Handy–Bessis bounds for the potential 6/r³ + 5/r + r⁴ (three dimensions, ℓ = 3)

A particle in three dimensions has H = ½p² + V(r), with V = 6/r³ + 5/r + r⁴ and ħ = m = 1. Its angular momentum is ℓ = 3. Bound the lowest level of this sector, E₀.

Bounds, including derived ones, are rounded outwards (lower ones down, upper ones up). Widths and widening factors come from the printed numbers.

The reduced radial function u obeys −0.5u″ + Uu = Eu, with U = 6r⁻³ + 6r⁻² + 5r⁻¹ + r⁴, and vanishes at the origin faster than any power. The lowest state has no node, so μₜ = ∫rᵗu dr are the moments of a positive measure. For a test function h, (H − E)h = R with
  R = −0.5h″ + (r⁴ + 5r⁻¹ + 6r⁻² + 6r⁻³ − E)h.
At E = E₀, ∫Ru dr = 0. Taking h = rᵗ for any integer t gives
  μₜ₊₄ − Eμₜ + 5μₜ₋₁ − 0.5(t + 3)(t − 4)μₜ₋₂ + 6μₜ₋₃ = 0
With μ₀ = 1, in terms of E, μ₁, μ₋₁, μ₂, μ₋₂, μ₃ and μ₋₃,
  μ₄ = E − 5μ₋₁ − 6μ₋₂ − 6μ₋₃
  μ₋₄ = (Eμ₋₁ − 5μ₋₂ − μ₃ − 5μ₋₃)/6
  μ₅ = −5 + Eμ₁ − 6μ₋₁ − 6μ₋₂
  μ₋₅ = (−Eμ₋₁ − 2μ₂ + 5μ₋₂ + 2Eμ₋₂ + μ₃ − 5μ₋₃)/12

Their Hankel matrix must be positive, also when weighted by r. Where that fails, some h has R > 0, which the integral above forbids at E₀. At E = 14,
  h = 80r² − 530r + 1255 − 1287r⁻¹ + 600r⁻² − 100r⁻³ + r⁻⁵
  h″ = 160 − 2574r⁻³ + 3600r⁻⁴ − 1200r⁻⁵ + 30r⁻⁷
  R = 80r⁶ − 530r⁵ + 1255r⁴ − 1287r³ − 520r² + 7720r − 19820 + 21594r⁻¹ − 10485r⁻² + 5495r⁻³ − 6422r⁻⁴ + 3586r⁻⁵ − 595r⁻⁶ − 9r⁻⁷ + 6r⁻⁸
R is positive for r > 0, with minimum 1.3 at r ≈ 1.47. As h > 0 too, the local energy E + R/h exceeds E, and E₀ > 14 (Barta).
The table has the best bounds found as more moments are used, each with an exactly checked h. Diagonalization guides the search for E. The interval's width is relative to the first excitation energy in this sector, E₁ − E₀ ≈ 7.65.

moments | matrix size | E₀ | width | seconds
r⁻⁵ to r³ | 5 | ≥ 12.1 | — | 0.03
r⁻⁶ to r⁴ | 6 | ≥ 13.1 | — | 0.03
r⁻⁷ to r⁵ | 7 | [13.1, 140.4] | 17 | 0.1
r⁻⁸ to r⁶ | 8 | [14.7, 140.4] | 16 | 0.09
r⁻⁹ to r⁷ | 9 | [15.4, 22.6] | 0.94 | 0.08
r⁻¹¹ to r⁹ | 11 | [15.8, 16.83] | 0.13 | 0.1
r⁻¹³ to r¹¹ | 13 | [16.24, 16.49] | 0.033 | 0.1
r⁻¹⁵ to r¹³ | 15 | [16.325, 16.381] | 0.0073 | 0.2
r⁻¹⁷ to r¹⁵ | 17 | [16.340, 16.3529] | 0.0017 | 0.3
r⁻²¹ to r¹⁹ | 21 | [16.3484, 16.34908] | 8.9×10⁻⁵ | 0.6

With moments from r⁻¹³ to r¹¹: leaving out the matrix weighted by r widens the interval to [15.2, 17.1], by a factor of 7.6.

Let E* be the lowest level for ℓ = 4. With test functions h,
  R = −0.5h″ + (r⁴ + 5r⁻¹ + 10r⁻² + 6r⁻³ − E)h
  μₜ₊₄ − Eμₜ + 5μₜ₋₁ − 0.5(t + 4)(t − 5)μₜ₋₂ + 6μₜ₋₃ = 0
  μ₄ = E − 5μ₋₁ − 10μ₋₂ − 6μ₋₃
  μ₋₄ = (Eμ₋₁ − 5μ₋₂ − μ₃ − 9μ₋₃)/6
  μ₅ = −5 + Eμ₁ − 10μ₋₁ − 6μ₋₂
At E = 16,
  h = 40r² − 270r + 656.5 − 700r⁻¹ + 340r⁻² − 60r⁻³ + r⁻⁵
  h″ = 80 − 1400r⁻³ + 2040r⁻⁴ − 720r⁻⁵ + 30r⁻⁷
  R = 40r⁶ − 270r⁵ + 656.5r⁴ − 700r³ − 300r² + 4460r − 11494 + 12023.5r⁻¹ − 3995r⁻² + 299r⁻³ − 2120r⁻⁴ + 1784r⁻⁵ − 355r⁻⁶ − 5r⁻⁷ + 6r⁻⁸
R is positive for r > 0, with minimum 0.87 at r ≈ 1.53. Also h > 0, so E* > 16.
Moments from r⁻²¹ to r¹⁹ put E* in [18.3758, 18.37663], and E* − E₀ in [2.02672, 2.02823].